The saturation field of the ionic Hubbard model on the decorated honeycomb lattice

Spin-½ electrons move on an infinite two-dimensional lattice with sites A, B, C, D and E in each cell. Each cell's bonds, with the far end's cell offset in brackets, are A–C, B–C, B–D, B–E, D–A(1,0), E–A(0,1). Coordination numbers are 3 for A and B, and 2 for C, D and E.

  H = −Σ_bonds t T_ij + Σ_sites [U d_i + ε n_i],

with T_ij = Σ_σ (c†_iσ c_jσ + h.c.), n_i = n_i↑ + n_i↓ and d_i = n_i↑ n_i↓. Here t = 1 and U = 10; ε = −1 on A and B; ε = 1 on C, D and E. There is n = 1 electron per site. A field adds −ω times the total Sᶻ. What is the least ω = ω_c at which the state with all spins up is a ground state?

Bounds are rounded outwards (lower ones down, upper ones up), and Lanczos's values of Δ up. Percentages come from the printed bounds.

A lower bound on ω_c. The polarized state cannot hop, and is an eigenstate of H with energy 0.2 per site. If one flipped spin changes H by Δ, a dilute gas of them wins for ω < −Δ. Apply 3 S⁻_A + 3 S⁻_B − 2 S⁻_C − 2 S⁻_D − 2 S⁻_E, summed over the cells R with phase exp(ik·R) at k = (0, 0). Lanczos's recursion from this state has the diagonal elements 0, 10, 10, 10, 10 and squared couplings 10, 10, 3.2, 12.8. Two vectors give Δ = 5 − √(25 + 10) ≤ −0.9160, and further ones −0.9918, −0.9940 and −0.9943.
A larger basis has every configuration, up to translation, that H reaches in a few steps from a flip within one site. With 143 of them, the lowest Δ is about −0.994 at k = (0, 0), −0.965 at (0, π/2), −0.911 at (0, π), −0.955 at (π/3, −π/3), −0.981 at (π/3, π/3), −0.862 at (2π/3, −2π/3) and −0.944 at (2π/3, 2π/3). At k = (0, 0) the proved bounds are:
steps | configurations | ω_c is at least
1 | 17 | 0.9452
2 | 35 | 0.9918
3 | 59 | 0.9941
4 | 95 | 0.9943
Going on to 737 configurations adds nothing at this precision.
The flip can also fall apart. A hole at k = (0, 0) changes H by at most −2.6457, and a distant down electron at k = (0, 0) by at most 7.3543, which together prove nothing.

An upper bound. Spread the terms of one cell of H − ωSᶻ − μ Σ n_i over equivalent places in a cluster operator h. The whole is then a positive sum of symmetric copies of h, so if all spins up is lowest in each, it is an exact ground state. The table has the least ω for which this was proved, with each type of term's total shared equally and with the shares optimized. The equivalent sites are A ~ B and C ~ D ~ E. Sites are named by position, so B10 is site B of cell (1,0).
row | sites | bonds | equal weights | optimized | excess over 0.9943 | seconds
(a) | A00 C00 | 1 | 2.006 | 2.006 | 102% | <0.1
(b) | B00 C00 D00 | 2 | 1.576 | 1.576 | 59% | <0.1
(c) | A00 B00 C00 | 2 | 1.412 | 1.412 | 42% | <0.1
(d) | B00 C00 D00 E00 | 3 | 1.289 | 1.289 | 30% | 0.1
(e) | A00 B00 C00 D00 E00 | 4 | 1.778 | 1.075 | 8.1% | 0.3
(f) | A00 B00 C00 D00 E00 A01 | 5 | 1.810 | 1.031 | 3.7% | 0.9
(g) | B01 C01 D01 E01 E10 A11 C11 | 6 | 1.309 | 1.049 | 5.5% | 3
(h) | A00 B00 C00 D00 E00 A01 A10 | 6 | 1.762 | 1.010 | 1.6% | 3

Row (a), with sites numbered from 1 as listed, has bonds 12. At ω = 2.01 and μ = 8.357, take
  h = −6 T_12 + 20 d_1 + 30 d_2 − 18.714 n_1 − 22.071 n_2 − 4.02 Sᶻ_1 − 6.03 Sᶻ_2.
All spins up has −45.81. With Sᶻ lower by ½, 1, 3/2, … the lowest levels exceed that by about 0.005, 0.01, 5.52, 10.05. So ω_c ≤ 2.01. The table's 2.006 has a separate certificate, not shown, with less rounded coefficients.

Row (b) has bonds 12 13. At ω = 1.58 and μ = 1.858, take
  h = −6(T_12 + T_13)/2 + 20 d_1 + 30(d_2 + d_3)/2 − 5.716 n_1 − 2.574(n_2 + n_3)/2 − 3.16 Sᶻ_1 − 4.74(Sᶻ_2 + Sᶻ_3)/2.
All spins up has −12.24. The levels exceed that by about 0.004, 0.007, 0.67, 2.16, 5.32, 7.90. So ω_c ≤ 1.58. The table's 1.576 has a separate certificate.

Row (e) has bonds 13 23 24 25. At ω = 1.08 and μ = 4.888, take
  h = −1.373 T_13 − 2.497 T_23 − 2.13(T_24 + T_25)/2 − 0.209 d_1 + 20.209 d_2 + 25.945 d_3 + 4.055(d_4 + d_5)/2 + 0.079 n_1 − 11.855 n_2 − 10.564 n_3 − 1.1(n_4 + n_5)/2 − 0.507 Sᶻ_1 − 1.653 Sᶻ_2 − 2.114 Sᶻ_3 − 1.126(Sᶻ_4 + Sᶻ_5)/2.
All spins up has −26.14. The levels exceed that by about 0.003, 0.006, 0.08, 0.23, 0.55, 0.69, 1.70, 2.05, 4.87, 5.40. So ω_c ≤ 1.08. The table's 1.075 has a separate certificate.

Row (f) has bonds 13 23 24 25 56. At ω = 1.04 and μ = 5.063, take
  h = −1.508(T_13 + T_56)/2 − 3.508(T_23 + T_25)/2 − 0.984 T_24 + 0.06(d_1 + d_6)/2 + 19.94 d_2 + 28.97(d_3 + d_5)/2 + 1.03 d_4 − 0.187(n_1 + n_6)/2 − 11.939 n_2 − 11.842(n_3 + n_5)/2 − 0.347 n_4 − 0.537(Sᶻ_1 + Sᶻ_6)/2 − 1.543 Sᶻ_2 − 2.615(Sᶻ_3 + Sᶻ_5)/2 − 0.505 Sᶻ_4.
All spins up has −26.915. The levels exceed that by about 0.003, 0.007, 0.02, 0.10, 0.20, 0.30, 0.88, 1.06, 2.20, 2.47, 4.92, 5.20. So ω_c ≤ 1.04. The table's 1.031 has a separate certificate.

Row (h) is best, and equal weights reach only 1.289. Result: 0.9943 ≤ ω_c ≤ 1.01. So no larger complex can lie more than 0.0157 per flip below the best of the trial states. The upper bound comes from row (h), by a separate certificate that is not shown.